A Delsarte–Yudin test of an eigenspace embedding of the block graph of a Steiner system S(2, 3, 21) with all antipodes as a ground state of 1/r⁶ on S¹⁹

N = 140 classical particles lie on the unit sphere in ℝ²⁰, and r is the chord between two. The energy E sums 1/r⁶ over all 9730 pairs, and E₀ is its minimum. The candidate is the vertices of the block graph of a Steiner system S(2, 3, 21), which is distance-regular with intersection array {27, 14; 1, 9}, projected on the eigenspace 6 of its adjacency matrix and normalized, together with their negatives.

Bounds are rounded outwards (lower ones down, upper ones up). Unlike other decimals, differences from a bound (also as percentages) use its printed value.

A vertex has 27, 42 others at graph distances 1, 2. The eigenvalue equation for the inner products t_i at distance i reads 27t₁ = 6, 1 + 12t₁ + 14t₂ = 6t₁, so they are 2/9, −1/6. Their squares sum to 7/2 over all vertices, which confirms the dimension 70/(7/2) = 20. The negatives repeat each count with the opposite sign.

With t = x·y = 1 − r²/2, a pair has f(t) = 1/(2 − 2t)³. The zonal polynomials of S¹⁹ are P₁ = t, P₂ = (20t² − 1)/19, P₃ = (22t³ − 3t)/19, P₄ = (176t⁴ − 44t² + 1)/133, … Decimals are calculated from unrounded values, and then rounded.
t | partners n | f | P₂ | P₃ | P₄
−1 | 1 | 1/64 | 1 | −1 | 1
−2/9 | 27 | 729/10648 | −1/1539 | 310/13851 | −697/124659
−1/6 | 42 | 27/343 | −4/171 | 43/2052 | −1/1539
1/6 | 42 | 27/125 | −4/171 | −43/2052 | −1/1539
2/9 | 27 | 729/2744 | −1/1539 | −310/13851 | −697/124659
So E/N = ½ Σ n f = 10.7077. The candidate's structure factors S_k = 1 + Σ n P_k are S₁ = 0, S₂ = 0, S₃ = 0, S₄ = 7588/4617, so it's a 3-design. Any configuration's S_k are sums of squares, and for h = Σ c_k P_k,
2E/N = 140c₀ − h(1) + Σ n (f − h) + Σ_(k≥1) c_k S_k.
A bound needs h ≤ f and c₁, c₂, … ≥ 0.

In an ideal 3-design, the 139 partners would have Σt = −1, Σt² = 6, Σt³ = −1. Gauss quadrature puts them at the roots of 119t² + 19t − 5, that is at −0.2998, 0.1401, with weights 46.55, 92.45. Let h touch f nearby. The divided differences of f at −2/7, −2/7, 1/7, 1/7 are
order 0: 343/5832, 343/5832, 343/1728, 343/1728
order 1: 2401/17496, 45619/139968, 2401/3456
order 2: 184877/419904, 722701/839808
order 3: 823543/839808
Newton's products expand as
t + 2/7 = 2/7 + P₁
(t + 2/7)² = 129/980 + (4/7) P₁ + (19/20) P₂
(t + 2/7)²(t − 1/7) = 67/6860 + (3/22) P₁ + (57/140) P₂ + (19/22) P₃
So h = 0.165556 + 0.522545 P₁ + 0.817527 P₂ + 0.84691 P₃. The slack f − h = (2401/839808)(t + 2/7)²(t − 1/7)²(519 − 826t + 343t²)/(1 − t)³ is nonnegative on [−1, 1). Hence E₀/N ≥ (140c₀ − h(1))/2 ≈ (140 × 0.165556 − 1715/729)/2, and
10.412 ≤ E₀/N ≤ 10.708.

These bounds differ by 0.296, which is 14% of the 2.12 saved over random positions. Of the slack, 68.1% comes from t = −1, 2.8% from t = −2/9, 11.6% from t = −1/6, 1.6% from t = 1/6 and 15.9% from t = 2/9. The candidate is not a ground state: numerical descent reaches a verified E/N ≤ 10.512, which is below the candidate's E/N by 0.196, or 66% of the gap. So 10.412 ≤ E₀/N ≤ 10.512.

Lower degrees give 8.5 (degree 1, contacts at −0.007) and 9.3 (degree 2, contacts at −1, 0.036).